Classical Heisenberg spins on the lattice of corner-sharing octahedra, with J₁, J₂, J₂′, J₃ and J₄′

The infinite lattice of corner-sharing octahedra consists of the integer points (x, y, z) with exactly one odd coordinate, with metric R² = x² + y² + z². Each site has a classical unit vector S in three dimensions, and H = Σ J Sᵢ·Sⱼ, counting each pair once, with couplings labelled by symmetry class.

class | R² | example | pairs per site
1 | 2 | (1,0,0) to (0,1,0) | 4
2 | 4 | (0,1,0) to (2,1,0), ends share 2 class-1 neighbours | 2
2′ | 4 | (−1,0,0) to (1,0,0), ends share 4 class-1 neighbours | 1
3 | 6 | (2,1,0) to (0,0,1) | 8
4′ | 8 | (0,0,1) to (2,2,1), no site at its midpoint | 2

Bound the ground-state energy per site, E₀, for (J₁, J₂, J₂′, J₃, J₄′) = (12, −3, 5, 5, −3), (3, 1, 3, 3, 1), (−12, −11, −11, 6, 12) and (12, 13, 10, 6, −7).

Decimal bounds are rounded outwards (lower ones down, upper ones up). Gaps come from the printed bounds.

The Luttinger–Tisza method relaxes |S| = 1 on every site to ⟨|S|²⟩ = 1 on average. The energy is then a quadratic form in Fourier modes, so E₀ ≥ min λ(k), where λ is the lowest eigenvalue of Λ = ½ Σ J e^(ik·r), summed over the separations r from one sublattice to another. Here k·r = ux + vy + wz, and the sublattices are those of (0,0,1), (0,1,0) and (1,0,0). The nonzero upper entries are
Λ₁₁ = J₂(cos 2u + cos 2v) + J₂′ cos 2w + 2J₄′ cos 2u cos 2v
Λ₁₂ = 2J₁ cos v cos w + 4J₃ cos 2u cos v cos w
Λ₁₃ = 2J₁ cos u cos w + 4J₃ cos u cos 2v cos w
Λ₂₂ = J₂(cos 2u + cos 2w) + J₂′ cos 2v + 2J₄′ cos 2u cos 2w
Λ₂₃ = 2J₁ cos u cos v + 4J₃ cos u cos v cos 2w
Λ₃₃ = J₂(cos 2v + cos 2w) + J₂′ cos 2u + 2J₄′ cos 2v cos 2w

Symmetric points of the zone, with some exact eigenvalues, are:
k₁ = (0°, 0°, 0°): 2J₂ + J₂′ + 2J₄′ − 2J₁ − 4J₃ (×2), 4J₁ + 2J₂ + J₂′ + 8J₃ + 2J₄′
k₂ = (90°, 0°, 0°): 2J₁ + J₂′ − 4J₃ − 2J₄′, J₂′ + 4J₃ − 2J₁ − 2J₄′, 2J₂ − J₂′ + 2J₄′
k₃ = (90°, 90°, 0°): −J₂′ − 2J₄′ (×2), J₂′ + 2J₄′ − 2J₂
k₄ = (90°, 90°, 90°): 2J₄′ − 2J₂ − J₂′ (×3)

For (12, −3, 5, 5, −3), in terms of each class's mean C = ⟨Sᵢ·Sⱼ⟩, the energy per site is E = 48C₁ − 6C₂ + 5C₂′ + 40C₃ − 6C₄′ ≥ −105. A squared sum of the spins a, b, c, … of a cluster is never negative, and averaging it over the cluster's symmetry images constrains these means. Brackets give the classes of its pairs. Elaborate squares can do better than simple ones, but are listed only where they match the best bound from λ.
On the equilateral triangle a (1,2,0), b (0,0,1), c (2,1,2) [all pairs in class 3], ⟨|a + b + c|²⟩ = 3 + 6C₃, so L₁ = 1 + 2C₃ ≥ 0.
On the rectangle a (0,1,0), b (0,0,1), c (2,2,1), d (2,1,2) [ab, cd in class 1; ac, bd in 3; ad, bc in 4′], ⟨|a − b + c − d|²⟩ = 4 − 4C₁ + 4C₃ − 4C₄′, so L₂ = 1 − C₁ + C₃ − C₄′ ≥ 0.
On the rectangle a (0,1,0), b (2,1,0), c (0,0,1), d (2,0,1) [ac, bd in 1; ab, cd in 2; ad, bc in 3], ⟨|b + c − a − d|²⟩ = 4 − 4C₁ − 4C₂ + 4C₃, so L₃ = 1 − C₁ − C₂ + C₃ ≥ 0.
On the tetrahedron a (−1,0,0), b (1,0,0), c (0,1,0), d (0,0,1) [ac, ad, bc, bd, cd in 1; ab in 2′], ⟨|a + b + 2c + 2d|²⟩ = 10 + 24C₁ + 2C₂′, so L₄ = 5 + 12C₁ + C₂′ ≥ 0. So E + 51 = 14L₁ + 6L₂ + 6L₃ + 5L₄ ≥ 0.
In floating point, λ = −51, −17, 1, −5 at the symmetric points. The least found is −51, at k₁.
Coplanar spins at azimuth k·r + φ on the site at r (one φ for each sublattice), with k = (0°, 0°, 0°), φ = (0°, −120°, 120°), all at polar angle 90° (as whenever none is given), have C = (−1/2, 1, 1, −1/2, 1) and E = −51. So E₀ = −51. Relative to the size of the upper bound, the gaps were 106% (bonds) and 0 (squares). The lower bound used only ⟨|S|²⟩ = 1, so it holds for every mode. The uniform mode has eigenvalue 81, so at magnetization M, E ≥ −51 + 132M², and a field h ≥ 264, which adds −hM, saturates the spins.

For (3, 1, 3, 3, 1), E = 12C₁ + 2C₂ + 3C₂′ + 24C₃ + 2C₄′ ≥ −43.
On a (0,1,0), b (2,1,0), c (0,0,1), d (2,0,1), e (1,2,2) [ac, bd in 1; ab, cd in 2; ad, ae, bc, be, ce, de in 3], ⟨|a + b + c + d + 2e|²⟩ = 8 + 4C₁ + 4C₂ + 20C₃, so L₅ = 2 + C₁ + C₂ + 5C₃ ≥ 0.
On a (2,0,−1), b (0,−1,0), c (1,0,0), d (0,1,0), e (2,0,1) [ac, bc, cd, ce in 1; ae, bd in 2′; ab, ad, be, de in 3], L₆ = ⟨|a + b + c + d + e|²⟩ = 5 + 8C₁ + 4C₂′ + 8C₃ ≥ 0.
On the octahedron a (1,0,0), b (0,1,0), c (0,0,1), d (2,2,1), e (2,1,2), f (1,2,2) [ab, ac, bc, de, df, ef in 1; ad, ae, bd, bf, ce, cf in 3; af, be, cd in 4′], ⟨|a + b + c + d + e + f|²⟩ = 6 + 12C₁ + 12C₃ + 6C₄′, so L₇ = 1 + 2C₁ + 2C₃ + C₄′ ≥ 0. So E + 47/4 = (2/3)L₃ + (8/3)L₅ + (3/4)L₆ + 2L₇ ≥ 0.
Here λ = −11, −5, −5, −3 at the symmetric points. The least found is −11.3776, at k = (35.5°, 0°, 0°). A grid of N steps along each reciprocal period misses at most B(2π/N)²/8, where B sums bounds on Λ's second derivatives in those phases. With B = 117/2, the grids N = 8, 64, 8192 (refined only where needed, in interval arithmetic) have the least λ = −11.2483, −11.3764, −11.3776, and so prove E₀ ≥ −15.8, −11.447, −11.3777, in 1 s. The eigenvector there would need |S|² = (0.576, 0.576, 1.848) on the sublattices.
Coplanar spins with k = (0°, 0°, 0°), φ = (0°, −120°, 120°) have C = (−1/2, 1, 1, −1/2, 1) and E = −11. Noncoplanar spins with k = (36.4°, 0°, 0°), φ = (0°, 0°, 180°) and polar angles (34.7°, 145.3°, 90°) have C = (−0.4228, 0.9239, 0.7652, −0.4988, 0.8478) and E ≤ −11.2058. So −11.3777 ≤ E₀ ≤ −11.2058. The gaps were 284% (bonds), 4.9% (squares) and 1.5% (Luttinger–Tisza).

For (−12, −11, −11, 6, 12), E = −48C₁ − 22C₂ − 11C₂′ + 48C₃ + 24C₄′ ≥ −153.
On (1,0,0), (2,1,0), (0,0,1) [ab, ac in 1; bc in 3], L₈ = ⟨|b + c − a|²⟩ = 3 − 4C₁ + 2C₃ ≥ 0. So E + 83 = (13/2)L₁ + 22L₃ + (13/2)L₈ + 11(1 − C₂′) + 24(1 + C₄′) ≥ 0.
Here λ = −9, −83, −13, 57 at the symmetric points. The least found is −83, at k₂.
Coplanar spins with k = (90°, 0°, 0°), φ = (0°, 0°, 0°) have C = (1/3, 1/3, 1/3, −1/3, −1/3) and E = −51. Coplanar spins with k = (90°, 0°, 0°), φ = (0°, 0°, 0°) and polar angles (90°, 90°, 180°) have C = (1/3, 1/3, 1, −1/3, −1/3) and E = −175/3. Noncoplanar spins, optimized in the 24-site cell with periods (4,0,0), (0,4,0), (0,0,4) (directions not listed), have C = (1/2, 0, 1, −1/2, −1) and E = −83. So E₀ = −83. The gaps were 84% (bonds) and 0 (squares).

For (12, 13, 10, 6, −7), E = 48C₁ + 26C₂ + 10C₂′ + 48C₃ − 14C₄′ ≥ −146.
On the tetrahedron a (2,0,−1), b (0,−1,0), c (0,1,0), d (2,0,1) [ad, bc in 2′; ab, ac, bd, cd in 3], ⟨|a − b − c + d|²⟩ = 4 + 4C₂′ − 8C₃, so L₉ = 1 + C₂′ − 2C₃ ≥ 0.
On the sites of L₂, ⟨|a + b − c − d|²⟩ = 4 + 4C₁ − 4C₃ − 4C₄′, so L₁₀ = 1 + C₁ − C₃ − C₄′ ≥ 0.
On a (0,1,0), b (2,1,0), c (1,2,0), d (0,0,1), e (2,0,1), f (1,2,2) [ac, ad, bc, be in 1; ab, cf, de in 2; ae, af, bd, bf, cd, ce, df, ef in 3], ⟨|a + b + c + d + e + f|²⟩ = 6 + 8C₁ + 6C₂ + 16C₃, so L₁₁ = 3 + 4C₁ + 3C₂ + 8C₃ ≥ 0. So E + 50 = 3L₉ + 14L₁₀ + (17/2)L₁₁ + (1/2)(1 + C₂) + 7(1 + C₂′) ≥ 0.
Here λ = −26, 2, −30, −50 at the symmetric points. The least found is −50, at k₄.
Collinear spins with k = (90°, 90°, 90°), φ = (0°, 180°, 180°) have C = (0, −1, −1, 0, 1) and E = −50. So E₀ = −50. The gaps were 192% (bonds) and 0 (squares).